Closed walks for free fermions on an infinite decorated chain of three sites per cell

Each site has one fermion mode, and the number of particles is free. H is the sum of h over all shifts of the site numbers by multiples of 3. Enclose the ground-state energy per cell, e₀, for
  (a) h = (−c₁†c₂ − 2c₁†c₃ − 2c₁†c₅ − 2c₂†c₄ − 2c₃†c₆ + h.c.) + c₂†c₂
  (b) h = (−3c₁†c₂ − 2c₁†c₃ − 3c₁†c₅ − c₂†c₄ − 3c₃†c₆ + h.c.)
  (c) h = (−c₁†c₂ − c₁†c₃ − c₁†c₅ − c₂†c₄ − c₃†c₆ + h.c.) + c₁†c₁ − c₂†c₂ + c₃†c₃

Bounds, including intermediate ones, are rounded outwards (lower ones down, upper ones up). Percentages come from the rounded numbers as printed.

(a) Let T be the one-particle matrix, with traces per cell. Filling its negative levels gives e₀ = (tr T − S)/2, with S = tr |T|. S is bounded through the traces of powers of T, which are sums over closed walks. Here tr T = 1. Applied to each site's unit vector, T, T² and T³ give the nonzero amplitudes (with × marking repeats)
  site 1: {−2 ×3, −1}, {−2 ×2, −1, 4 ×6, 13}, {−42, −40 ×2, −30, −16 ×2, −12 ×2, −8 ×4, −4 ×2, 4 ×2, 9}
  site 2: {−2 ×2, −1, 1}, {−2 ×2, −1, 2, 4 ×6, 10}, {−40 ×2, −30, −14, −12 ×2, −8 ×4, 8 ×4, 19}
  site 3: {−2 ×3}, {2, 4 ×6, 12}, {−42, −40 ×2, −16 ×2, −14, −8 ×6}
Their squared norms add up to tr T² = 13 + 10 + 12 = 35, tr T⁴ = 274 + 209 + 244 = 727 and tr T⁶ = 7065 + 5457 + 6056 = 18578. By Hölder's inequality, √((tr T²)³/tr T⁴) ≤ S ≤ √(n tr T²) for n sites. That is √(35³/727) ≤ S ≤ √(3·35), or 7.6795 ≤ S ≤ 10.2470.

By the rows' sums of absolute values, every level has a size x between 0 and 7. Sum over the levels a polynomial that is nonnegative there, and whose only odd power is x:
  (x − 3)²(7 − x)(x + 13) = −x⁴ + 118x² − 600x + 819, so S ≤ (−727 + 118·35 + 819·3)/600 = 293/30 ≤ 9.7667
  (x² − 7x + 10)²(x² + 14x + 59) = x⁶ − 68x⁴ + 2211x² − 6860x + 5900, so S ≤ (18578 − 68·727 + 2211·35 + 5900·3)/6860 ≤ 9.3626
Finally, e₀ = (1 − S)/2.

Hence −4.1813 ≤ e₀ ≤ −3.3397, a gap of 22% of the upper bound's depth below the spectrum's mean (at 1/2). A grid of wavevectors gives −4.062 (uncertified).

(b) Here tr T = 0. Applied to each site's unit vector, T, T² and T³ give the nonzero amplitudes
  site 1: {−3 ×2, −2, −1}, {3 ×2, 6 ×2, 12 ×2, 23}, {−117, −108, −82, −68, −45, −24 ×4, −21, −12 ×2, −9, −3}
  site 2: {−3 ×2, −1}, {2, 3 ×2, 6 ×2, 12 ×2, 19}, {−117, −108, −68, −45, −24, −21, −18 ×3, −9, −6, −3}
  site 3: {−3 ×2, −2}, {2, 6 ×4, 9 ×2, 22}, {−105 ×2, −82, −27 ×2, −24 ×5, −18 ×3, −6}
So tr T² = 23 + 19 + 22 = 64, tr T⁴ = 907 + 743 + 794 = 2444 and tr T⁶ = 41849 + 34117 + 34120 = 110086. By Hölder's inequality, √(64³/2444) ≤ S ≤ √(3·64), or 10.3566 ≤ S ≤ 13.8565.

Now x ≤ 9:
  (x − 4)²(9 − x)(x + 17) = −x⁴ + 201x² − 1352x + 2448, so S ≤ (−2444 + 201·64 + 2448·3)/1352 = 4441/338 ≤ 13.1391
  (x² − 10x + 20)²(x² + 20x + 120) = x⁶ − 140x⁴ + 9200x² − 40000x + 48000, so S ≤ (110086 − 140·2444 + 9200·64 + 48000·3)/40000 ≤ 12.5182
Finally, e₀ = −S/2.

Hence −6.2591 ≤ e₀ ≤ −5.1783, a gap of 21% of the upper bound's depth below the spectrum's mean (at 0). A grid of wavevectors gives −5.974.

(c) Here tr T = 1. Applied to each site's unit vector, T, T² and T³ give the nonzero amplitudes
  site 1: {−1 ×4, 1}, {−2, 1 ×4, 2 ×2, 5}, {−9 ×2, −8 ×2, −3 ×2, −2 ×2, −1 ×2, 1 ×6, 7}
  site 2: {−1 ×4}, {1 ×5, 2 ×2, 4}, {−9, −8 ×2, −4, −3 ×2, −2 ×2, −1 ×7}
  site 3: {−1 ×3, 1}, {−2 ×3, 1 ×7, 4}, {−9, −8 ×2, −2 ×2, −1 ×5, 1 ×2, 3 ×2, 10}
So tr T² = 5 + 4 + 4 = 13, tr T⁴ = 41 + 29 + 35 = 105 and tr T⁶ = 373 + 258 + 342 = 973. By Hölder's inequality, √(13³/105) ≤ S ≤ √(3·13), or 4.5742 ≤ S ≤ 6.2450.

Now x ≤ 5:
  (x − 2)²(5 − x)(x + 9) = −x⁴ + 57x² − 196x + 180, so S ≤ (−105 + 57·13 + 180·3)/196 = 6
  (x² − 4x + 3)²(x² + 8x + 19) = x⁶ − 23x⁴ + 235x² − 384x + 171, so S ≤ (973 − 23·105 + 235·13 + 171·3)/384 = 1063/192 ≤ 5.5365
  x(x − 3)²(5 − x)(11x² + 121x + 384) = −11x⁶ + 518x⁴ − 9531x² + 17280x, so S ≥ (11·973 − 518·105 + 9531·13)/17280 ≥ 4.6421
Finally, e₀ = (1 − S)/2.

Hence −2.2683 ≤ e₀ ≤ −1.8210, a gap of 19% of the upper bound's depth below the spectrum's mean (at 1/2). A grid of wavevectors gives −2.162.